Bounds on BLiH⁷⁺ (line, R = 1.5 bohr) carried over from other molecules

Two electrons move in the continuum around fixed nuclei: Li, B and H lie on a line in that order, with spacing R, where R = 1.5. In atomic units Ĥ = h₁ + h₂ + 1/r₁₂, with h = −∇²/2 − 3/r_Li − 5/r_B − 1/r_H. Energies omit the nuclear repulsion, 5/1.5 + 15/1.5 + 3/3 ≈ 14.333. The point group is C∞v, of whose rotations about the z axis only multiples of 45° are used to sort the states. How well do certified results for other charges and sizes bound the energy E of its lowest singlet and triplet, with no new integral?

Bounds are rounded outwards (lower ones down, upper ones up), with L/κ and its weighted sum rounded down. Percentages come from the printed numbers.

Let another molecule have the certified lower bound L, and fit on some of these centres when enlarged κ times. Scaling gives κT − ΣZ/r + 1/r₁₂ ≥ L/κ with its charges Z, where T is the kinetic energy. From a library of solved molecules of comparable charge and size, a linear program picks some, with weights w that use no more repulsion than Ĥ has (Σw ≤ 1), and leave a share t = 1 − Σwκ ≥ 0 of T. If charges totalling z are still missing, they and tT are bounded like a hydrogenic atom, which costs z²/t for singlets and 5z²/(8t) for triplets. Then E is at least Σ wL/κ less that cost. Each row names a molecule, its charges and the centres that it is put on, and κ is the first two centres' distance here over that in the molecule (rounded up if irrational).

singlets of diatomics | L | κ | Z at Li | Z at B | Z at H | L/κ | w
BBe⁷⁺ (5, 4) on B, Li | −27.413 | 1.5/1.5 = 1 | 4 | 5 | 0 | −27.413 | 0.75
BBe⁷⁺ (5, 4) on B, H | −27.413 | 1.5/1.5 = 1 | 0 | 5 | 4 | −27.413 | 0.25
weighted sum |  | 1 | 3 | 5 | 1 | −27.4130 | 1

No charge is missing, so E ≥ −27.4130.

singlets of up to three centres | L | κ | Z at Li | Z at B | Z at H | L/κ | w
BHe₂⁷⁺ (2, 5, 2) on Li, B, H | −27.368 | 1.5/1.5 = 1 | 2 | 5 | 2 | −27.368 | 0.5
BBe⁷⁺ (5, 4) on B, Li | −27.413 | 1.5/1.5 = 1 | 4 | 5 | 0 | −27.413 | 0.5
weighted sum |  | 1 | 3 | 5 | 1 | −27.3905 | 1

No charge is missing, so E ≥ −27.3905. From above, the library's best singlet trial function for this shape, that of BHeH⁶⁺ (2, 5, 1) on Li, B, H, with κ = 1, has T ≤ 22.017, 1/r₁₂ ≤ 2.813 and Σ1/r ≥ 1.338 at Li, 9.371 at B and 1.330 at H, so E ≤ 22.017 + (2.813 − 3·1.338 − 5·9.371 − 1.330) ≤ −27.369.

triplets of diatomics | L | κ | Z at Li | Z at B | Z at H | L/κ | w
BBe⁷⁺ (5, 4) on B, Li | −25.865 | 1.5/1.5 = 1 | 4 | 5 | 0 | −25.865 | 0.75
BBe⁷⁺ (5, 4) on B, H | −25.865 | 1.5/1.5 = 1 | 0 | 5 | 4 | −25.865 | 0.25
weighted sum |  | 1 | 3 | 5 | 1 | −25.8650 | 1

No charge is missing, so E ≥ −25.8650.

triplets of up to three centres | L | κ | Z at Li | Z at B | Z at H | L/κ | w
BeHeH⁵⁺ (2, 4, 1) on Li, B, H | −13.318 | 1.5/2 = 0.75 | 2 | 4 | 1 | −17.758 | 0.5
BeLiHe⁷⁺ (3, 4, 2) on Li, B, H | −18.528 | 1.5/1.5 = 1 | 3 | 4 | 2 | −18.528 | 0.25
OB¹¹⁺ (8, 5) on B, Li | −56.676 | 1.5/1 = 1.5 | 5 | 8 | 0 | −37.784 | 0.25
weighted sum |  | 1 | 3 | 5 | 1 | −22.9570 | 1

No charge is missing, so E ≥ −22.9570. From above, the library's best triplet trial function for this shape, that of BeHeH⁵⁺ (2, 4, 1) on Li, B, H, with κ = 0.75, has T ≤ 10.050, 1/r₁₂ ≤ 0.563 and Σ1/r ≥ 2.414 at Li, 4.582 at B and 0.767 at H, so E ≤ 10.050/0.75² + (0.563 − 3·2.414 − 5·4.582 − 0.767)/0.75 ≤ −22.608.

Solving this system directly shows the losses. In brackets is each bound's distance from the direct upper bound, relative to the ionization energy (the ion's ground energy, from a separate trial function, less this level's upper bound: −15.170 + 27.376 = 12.206 for ¹Σ⁺, −15.170 + 22.742 = 7.572 for ³Σ⁺):

spin | direct enclosure | direct, without electron repulsion | carried lower bounds | carried upper bound
singlet | [−27.3765236, −27.3764739] | −30.368 (25%) | −27.4130 (0.30%), −27.3905 (0.11%) | −27.369 (0.061%)
triplet | [−22.7422100, −22.7421543] | −23.500 (10%) | −25.8650 (41%), −22.9570 (2.8%) | −22.608 (1.8%)

The carried bounds alone put the triplet at least 4.4120 above the singlet.